Seven quantum particles joined as a network of 13 bonds: bounds from springs

Seven distinguishable particles of mass 1 move in the two-dimensional continuum at zero total momentum. They are bonded along 12, 14, 15, 17, 23, 24, 25, 34, 35, 45, 46, 47, 56, and H = Σpᵢ²/2mᵢ + Σ_bonds v(r), with ħ = 1. Bound the ground-state energy E for v = −1/r and v = r.

Bounds are rounded outwards (lower ones down, upper ones up), and the constants in their formulas in the safe direction. Percentages come from the printed numbers.

If the kinetic energy is at least Σap², with each p conjugate to its bond, then E is at least the sum of the lowest levels e(a) of ap² + v. The naive split divides each particle's 1/2m equally among its bonds. Any springs kr²/2 on the bonds give a split that wastes nothing: if their ground state has ⟨r²⟩ = D on a bond, then a = kD²/2 and p = Σₗ⟨rₗ·r⟩pₗ/⟨r²⟩ (optimized Hall–Post). In the tables D, a and e are rounded down in turn, and sums count each bond of a row. For k = 1 the normal modes' z = ω² solve (z − 7)(z² − 7z + 9)(z³ − 12z² + 44z − 49) = 0, and are 1.70, 2.14, 3.75, 5.30, 6.11, 7, so Σω = ΣD ≈ 12.12.
bonds | naive a | D | a
12 | 1/8 + 1/8 = 1/4 | 0.92074 | 0.42388
14 | 1/8 + 1/12 = 5/24 | 0.84344 | 0.35569
15 | 1/8 + 1/10 = 9/40 | 0.89102 | 0.39695
17 | 1/8 + 1/4 = 3/8 | 1.06216 | 0.56409
23 | 1/8 + 1/6 = 7/24 | 0.95815 | 0.45902
24 | 1/8 + 1/12 = 5/24 | 0.84502 | 0.35702
25 | 1/8 + 1/10 = 9/40 | 0.86731 | 0.37611
34 | 1/6 + 1/12 = 1/4 | 0.91464 | 0.41828
35 | 1/6 + 1/10 = 4/15 | 0.93160 | 0.43393
45 | 1/12 + 1/10 = 11/60 | 0.79535 | 0.31629
46 | 1/12 + 1/4 = 1/3 | 1.02399 | 0.52427
47 | 1/12 + 1/4 = 1/3 | 1.02992 | 0.53036
56 | 1/10 + 1/4 = 7/20 | 1.03877 | 0.53952

For v = −1/r, scaling gives e(a) = −1/a. The best springs obey k ∝ 1/D^(3/2), solved by iteration (0.06 s) and rounded.
bond | naive e | e at k = 1 | tuned k | D | a | e
12 | −4.000 | −2.360 | 0.79 | 1.0284 | 0.4177 | −2.395
14 | −4.800 | −2.812 | 0.88 | 0.9552 | 0.4014 | −2.492
15 | −4.445 | −2.520 | 0.83 | 0.9959 | 0.4116 | −2.430
17 | −2.667 | −1.773 | 0.46 | 1.4683 | 0.4958 | −2.017
23 | −3.429 | −2.179 | 0.72 | 1.0923 | 0.4295 | −2.329
24 | −4.800 | −2.801 | 0.93 | 0.9231 | 0.3962 | −2.524
25 | −4.445 | −2.659 | 0.89 | 0.9474 | 0.3994 | −2.504
34 | −4.000 | −2.391 | 0.77 | 1.0426 | 0.4185 | −2.390
35 | −3.750 | −2.305 | 0.75 | 1.0622 | 0.4231 | −2.364
45 | −5.455 | −3.162 | 1 | 0.8774 | 0.3849 | −2.599
46 | −3.000 | −1.908 | 0.51 | 1.3726 | 0.4804 | −2.082
47 | −3.000 | −1.886 | 0.49 | 1.4124 | 0.4887 | −2.047
56 | −2.858 | −1.854 | 0.5 | 1.3913 | 0.4839 | −2.067
Summing over bonds gives E ≥ −50.649 (naive), −30.610 (k = 1) and −30.240 (tuned k). Parabolas α + 2.19 kr²/2 that touch v lie above it, so envelope theory gives Σα + Σω ≤ −22.663 + 10.209 × √2.19, and E ≤ −7.555. A Gaussian with variances sD has ⟨H⟩ ≤ 2.5521/s − 15.567/√s, so E ≤ −23.738 at s = 0.107. Write it as exp(−ρ²/4s). Any function of this hyperradius ρ sees at most −0.85070∇² − 50.471/ρ in 12 dimensions, the operator that reproduces those terms, so E ≤ −24.746.
Thus −30.240 ≤ E ≤ −24.746. Relative to the best upper bound, the three splits fall short by 105%, 24% and 22%, and the envelope misses by 69%. Tuning the springs closes 6% of the gap left at k = 1.

For v = r, scaling gives e(a) ≥ 1.73721 a^(1/3). The best springs obey k ∝ 1/√D, solved by iteration (0.05 s) and rounded.
bond | naive e | e at k = 1 | tuned k | D | a | e
12 | 1.094 | 1.30496 | 0.93 | 0.95155 | 0.42103 | 1.30203
14 | 1.029 | 1.23086 | 0.97 | 0.87159 | 0.36843 | 1.24538
15 | 1.056 | 1.27672 | 0.94 | 0.92029 | 0.39805 | 1.27790
17 | 1.252 | 1.43538 | 0.85 | 1.13839 | 0.55077 | 1.42399
23 | 1.152 | 1.34007 | 0.91 | 0.99584 | 0.45122 | 1.33244
24 | 1.029 | 1.23239 | 0.97 | 0.86804 | 0.36544 | 1.24200
25 | 1.056 | 1.25398 | 0.96 | 0.89177 | 0.38172 | 1.26018
34 | 1.094 | 1.29919 | 0.93 | 0.94859 | 0.41841 | 1.29933
35 | 1.118 | 1.31520 | 0.92 | 0.96736 | 0.43046 | 1.31168
45 | 0.986 | 1.18362 | 1 | 0.81726 | 0.33395 | 1.20525
46 | 1.204 | 1.40078 | 0.87 | 1.08969 | 0.51652 | 1.39384
47 | 1.204 | 1.40618 | 0.86 | 1.10119 | 0.52142 | 1.39823
56 | 1.224 | 1.41423 | 0.86 | 1.10691 | 0.52685 | 1.40307
Summing over bonds gives E ≥ 14.498 (naive), 17.09356 (k = 1) and 17.09532 (tuned k). Parabolas α + 1.14 kr²/2 that touch v lie above it, so envelope theory gives Σα + Σω ≤ 6.209 + 11.604 × √1.14, and E ≤ 18.599. A Gaussian with variances sD has ⟨H⟩ ≤ 2.9010/s + 16.063 √s, so E ≤ 17.160 at s = 0.507. Functions of its hyperradius see at most −0.96700∇² + 4.7345 ρ in 12 dimensions, so E ≤ 17.144.
Thus 17.09532 ≤ E ≤ 17.144. Relative to the best upper bound, the three splits fall short by 15%, 0.29% and 0.28%, and the envelope misses by 8.5%. Tuning the springs closes 3% of the gap left at k = 1.